Bounds on the spin states of a ligand-bridged pair of spin-1 ions, with a hole

The cluster has five orbitals and five electrons, with model parameters in eV:
- ions A and B: orbitals d₁ and d₂ at ε = −7; U = 6, J = 1
- ligand L: orbital p at ε = 0; no interaction
Each atom has Σ εᵢnᵢ + U Σ nᵢ↑nᵢ↓, plus Kanamori's (U − 5J/2)nᵢnⱼ − 2J Sᵢ·Sⱼ + J(c†ᵢ↑c†ᵢ↓cⱼ↓cⱼ↑ + h.c.) for each pair of its orbitals. The hopping −t Σσ (c†ᵢσ cⱼσ + h.c.) has t = 1.2 for A(d₁)–L(p) and B(d₁)–L(p).

E(S) is this finite model's lowest energy with total spin S, measured from −22 eV, the rounded minimum without hopping. Which spin is lowest, and how much of the Hilbert space does a proof need?

Bounds are rounded outwards (lower ones down, upper ones up, after a tiny safety margin that can shift even round values). Unless stated otherwise, differences and percentages come from the printed numbers, and those marked ≤ are rounded up.

Write n(s) for an atom with n electrons and spin s. The atomic multiplets used below are
- A and B: 1(1/2) at −7; 2(1) at −11; 2(0) at −9; 3(1/2) at −8
- L: 0 for any filling

Sort the states of spin S into classes by the multiplet on each atom, merging classes that differ by a symmetry of the bond pattern. If a state's parts have lengths xₖ, then ⟨H⟩ ≥ Σ fₖxₖ² − 2Σ τₖₗxₖxₗ, where fₖ is class k's atomic energy and τₖₗ, for l < k, is the norm of the hopping between two classes. So this comparison matrix's lowest eigenvalue bounds E(S) from below. H also conserves the parity of the electron count in each of {A(d₁), L(p), B(d₁)}, A(d₂) and B(d₂), so each parity sector can have its own matrix, and E(S) is at least the least of their bounds. Numerically a lowest state lies in (odd, odd, odd) for S = 1/2, 3/2 and 5/2. There the matrix has eight classes for S = 1/2, five classes for S = 3/2 and one class for S = 5/2.

class | A L B | f | τ to earlier rows, S = 1/2 | τ to earlier rows, S = 3/2 | τ to earlier rows, S = 5/2 | x² at the bound, S = 3/2 | true weight
1 | 2(1) 1(1/2) 2(1) | 0 | – | – | – | 0.697 | 0.697
2 | 2(1) 1(1/2) 2(0) | 2 | – | – | no such state | 0.028 | 0.028
3 | 3(1/2) 0(0) 2(1) | 3 | 1.70 to 1, 0.849 to 2 | 1.90 to 1, 0.849 to 2 | no such state | 0.158 | 0.158
4 | 2(0) 1(1/2) 2(0) | 4 | – | no such state | no such state | – | –
5 | 2(1) 2(0) 1(1/2) | 4 | 1.70 to 1, 0.849 to 2 | 1.90 to 1, 0.849 to 2 | no such state | 0.107 | 0.107
6 | 3(1/2) 0(0) 2(0) | 5 | 1.47 to 2, 1.20 to 4 | no such state | no such state | – | –
7 | 2(0) 2(0) 1(1/2) | 6 | 1.47 to 2, 1.20 to 4 | no such state | no such state | – | –
8 | 3(1/2) 1(1/2) 1(1/2) | 7 | 1.20 to 3, 1.20 to 5, 1.20 to 6, 1.20 to 7 | 1.20 to 3, 1.20 to 5 | no such state | 0.010 | 0.010

With their entries unrounded, the matrices' lowest eigenvalues are at least −1.4666, −1.6473 and −0.0001. Next, keep all states below a cut in f. Alone they give an upper bound. Keeping their coupling to the rest, whose own block is replaced by floors from its comparison matrix, gives a lower bound. For S = 3/2 the cuts keep 2, 6, 16 and 24 of 24 states. The last row is a verified diagonalization, and the others took 0.1 s in all.

method | E(1/2) | E(3/2) | E(5/2)
classes by charge alone | ≥ −1.864 | ≥ −1.767 | ≥ −0.001
classes by multiplet | ≥ −1.573 | ≥ −1.716 | ≥ −0.001
classes by multiplet and parity | ≥ −1.467 | ≥ −1.648 | ≥ −0.001
cut at 1 eV | [−1.467, 0.001] | [−1.648, 0.001] | [−0.001, 0.001]
cut at 3 eV | [−1.467, 0.001] | [−1.648, 0.001] | [−0.001, 0.001]
cut at 6 eV | [−1.428, −1.337] | [−1.648, −1.562] | [−0.001, 0.001]
cut at 10 eV | [−1.422, −1.421] | [−1.648, −1.647] | [−0.001, 0.001]
all states | [−1.4211, −1.4210] | [−1.6473, −1.6472] | [−0.0001, 0.0001]

For S = 3/2 the multiplet bound in the sector shown is tight to 10⁻⁶ eV before rounding. The ground state is a quartet, and the doublet is 226.1 to 226.3 meV higher. Given its upper bound, the rows down to classes by multiplet already exclude the other spins shown.

With every hopping scaled, the bound by multiplet and parity and a numerical eigenvector give these brackets.

factor | E(1/2) | E(3/2) | E(5/2) | width/|E(3/2)|
0.25 | [−0.10391, −0.10371] | [−0.12886, −0.12885] | [−0.00001, 0.00001] | ≤0.01%
0.5 | [−0.4037, −0.4004] | [−0.48848, −0.48847] | [−0.00001, 0.00001] | ≤0.01%
1.5 | [−2.932, −2.763] | [−3.07945, −3.07944] | [−0.00001, 0.00001] | ≤0.01%
2 | [−4.610, −4.254] | [−4.62236, −4.62235] | [−0.00001, 0.00001] | ≤0.01%